The best order of 8 unequal ions in a linear harmonic trap

8 classical particles move on the x axis: 4 of kind A (charge q = 1, trap energy 0.5x²), 2 of kind B (charge q = 2, trap energy 0.5x²) and 2 of kind C (charge q = 6, trap energy 0.5x²). A pair at distance r adds qq′/r. Find the order in the ground state, and enclose its energy E₀.

Bounds, including the cost of other orders, are rounded outwards (lower ones down, upper ones up), and the closest rival's energy down and its slack up. Percentages come from the printed bounds.

Clusters first. Write each trap energy as kx²/2. The k total 8, so Lagrange's identity bounds the trap energy below by Σ_pairs kk′r²/16, and each pair can be minimized alone.
pair | number | energy | best r | minimum
AA | 6 | (1/16)r² + 1/r | 2 | 0.7500
AB | 8 | (1/16)r² + 2/r | 2.52 | 1.1906
AC | 8 | (1/16)r² + 6/r | 3.634 | 2.4764
BB | 1 | (1/16)r² + 4/r | 3.175 | 1.8899
BC | 4 | (1/16)r² + 12/r | 4.579 | 3.9311
CC | 1 | (1/16)r² + 36/r | 6.604 | 8.1770
So E₀ ≥ 59.62. The sum of a triple's three such pair energies has the minimum (certified as below) AAA 2.510 (×4), AAB 3.394 (×12), AAC 5.968 (×12), BAB 4.500 (×4), BAC 7.761 (×16), CAC 13.158 (×4), BBC 10.417 (×2), CBC 16.467 (×2). Each pair lies in 6 triples, and dividing the total by 6 gives E₀ ≥ 61.82. The 70 clusters of 4, divided by 15, give 63.92. The 56 clusters of 5, divided by 20, give 65.89.

In a fixed order each pair energy is convex in x′ − x, so it lies above its tangent at trial positions, a constant force qq′/r². The particles then decouple. With G the net force on one from the others, minimizing kx²/2 − Gx gives E ≥ E_trial − Σ (kx − G)²/(2k) for that whole order. Take CBAAAABC at −4.32, −1.94, −0.97, −0.32, 0.32, 0.97, 1.94, 4.32. For each later particle, a row gives the distance, the pair energy and the force on that particle.
C₁ | 2.38, 5.04202, 2.118 | 3.35, 1.79104, 0.535 | 4, 1.5, 0.375 | 4.64, 1.2931, 0.279 | 5.29, 1.13422, 0.214 | 6.26, 1.91693, 0.306 | 8.64, 4.16667, 0.482
B₂ | 0.97, 2.06186, 2.126 | 1.62, 1.23457, 0.762 | 2.26, 0.88496, 0.392 | 2.91, 0.68729, 0.236 | 3.88, 1.03093, 0.266 | 6.26, 1.91693, 0.306
A₃ | 0.65, 1.53846, 2.367 | 1.29, 0.77519, 0.601 | 1.94, 0.51546, 0.266 | 2.91, 0.68729, 0.236 | 5.29, 1.13422, 0.214
A₄ | 0.64, 1.5625, 2.441 | 1.29, 0.77519, 0.601 | 2.26, 0.88496, 0.392 | 4.64, 1.2931, 0.279
A₅ | 0.65, 1.53846, 2.367 | 1.62, 1.23457, 0.762 | 4, 1.5, 0.375
A₆ | 0.97, 2.06186, 2.126 | 3.35, 1.79104, 0.535
B₇ | 2.38, 5.04202, 2.118
particle | G | kx | slack
C₁ | −4.309 | −4.32 | 6.1×10⁻⁵
B₂ | −1.97 | −1.94 | 0.00045
A₃ | −1.023 | −0.97 | 0.0014
A₄ | −0.209 | −0.32 | 0.0062
A₅ | 0.209 | 0.32 | 0.0062
A₆ | 1.023 | 0.97 | 0.0014
B₇ | 1.97 | 1.94 | 0.00045
C₈ | 4.309 | 4.32 | 6.1×10⁻⁵
The rows' pair energies sum to 16.84398 + 7.81654 + 4.65062 + 4.51575 + 4.27303 + 3.8529 + 5.04202, and the trap adds 23.46930. The minimum for CBAAAABC is therefore in [70.447, 70.465].

trial for CBAAAABC | lower | upper | gap/E₀
equal spacing 1.2 from −4.2, matched to the equilibrium | −56 | 82 | 196%
equilibrium rounded to 0.1 | 69.4 | 70.6 | 1.7%
equilibrium rounded to 0.01 | 70.447 | 70.465 | 0.026%
equilibrium rounded to 0.001 | 70.463399 | 70.463431 | 4.5×10⁻⁵%
Measured from the final upper bound, the cluster bounds leave 15%, 12%, 9.3% and 6.5%.

The closest rival, CABAAABC, taken at −4.22, −2.05, −1.14, −0.29, 0.35, 1.01, 1.98, 4.35, has the unbalanced forces −0.017, 0.036, −0.091, 0.07, 0.03, −0.027, −0.004, 0.013, so it can't go below its energy less its slack, 71.180 − 0.009 = 71.171. Certifying all 216 orders (up to reflection) at their equilibria, in interval arithmetic, took 0.5 s. The table has the lowest 14 and the highest two.
rank | order | spacings | E, at least
1 | CBAAAABC | 2.37, 0.97, 0.66, 0.63, 0.66, 0.97, 2.37 | 70.463427
2 | CABAAABC | 2.18, 0.90, 0.86, 0.64, 0.66, 0.97, 2.37 | 71.179
3 | CAAAABBC | 2.17, 0.73, 0.65, 0.64, 0.85, 1.17, 2.36 | 71.366
4 | CAABAABC | 2.17, 0.73, 0.83, 0.82, 0.66, 0.97, 2.37 | 71.53
5 | CAAABABC | 2.17, 0.73, 0.65, 0.82, 0.84, 0.98, 2.37 | 71.58
6 | CABAABAC | 2.18, 0.90, 0.86, 0.65, 0.86, 0.90, 2.18 | 71.91
7 | CAABABAC | 2.17, 0.73, 0.82, 0.83, 0.87, 0.90, 2.17 | 72.29
8 | CAAABBAC | 2.17, 0.72, 0.65, 0.81, 1.06, 0.90, 2.17 | 72.40
9 | CAABBAAC | 2.17, 0.72, 0.82, 1.03, 0.82, 0.72, 2.17 | 72.72
10 | BCAAAABC | 1.82, 1.58, 0.68, 0.64, 0.66, 0.97, 2.38 | 76.04
11 | BCAAABAC | 1.82, 1.59, 0.68, 0.64, 0.86, 0.90, 2.19 | 76.82
12 | BCAABAAC | 1.81, 1.59, 0.68, 0.83, 0.82, 0.73, 2.18 | 77.23
13 | BCBAAAAC | 1.79, 1.82, 0.85, 0.63, 0.65, 0.72, 2.18 | 77.24
14 | BCABAAAC | 1.80, 1.60, 0.87, 0.81, 0.65, 0.72, 2.18 | 77.36
215 | AAACCBBA | 0.72, 0.63, 1.12, 2.19, 1.48, 1.04, 0.84 | 100.86
216 | AABCCBAA | 0.71, 0.75, 1.43, 2.19, 1.43, 0.75, 0.71 | 102.33
The first equilibrium's energy is at most 70.463428. So 70.463427 ≤ E₀ ≤ 70.463428, and the ground state is CBAAAABC. Any inequivalent order costs at least 0.71 more, about 1.0% of E₀.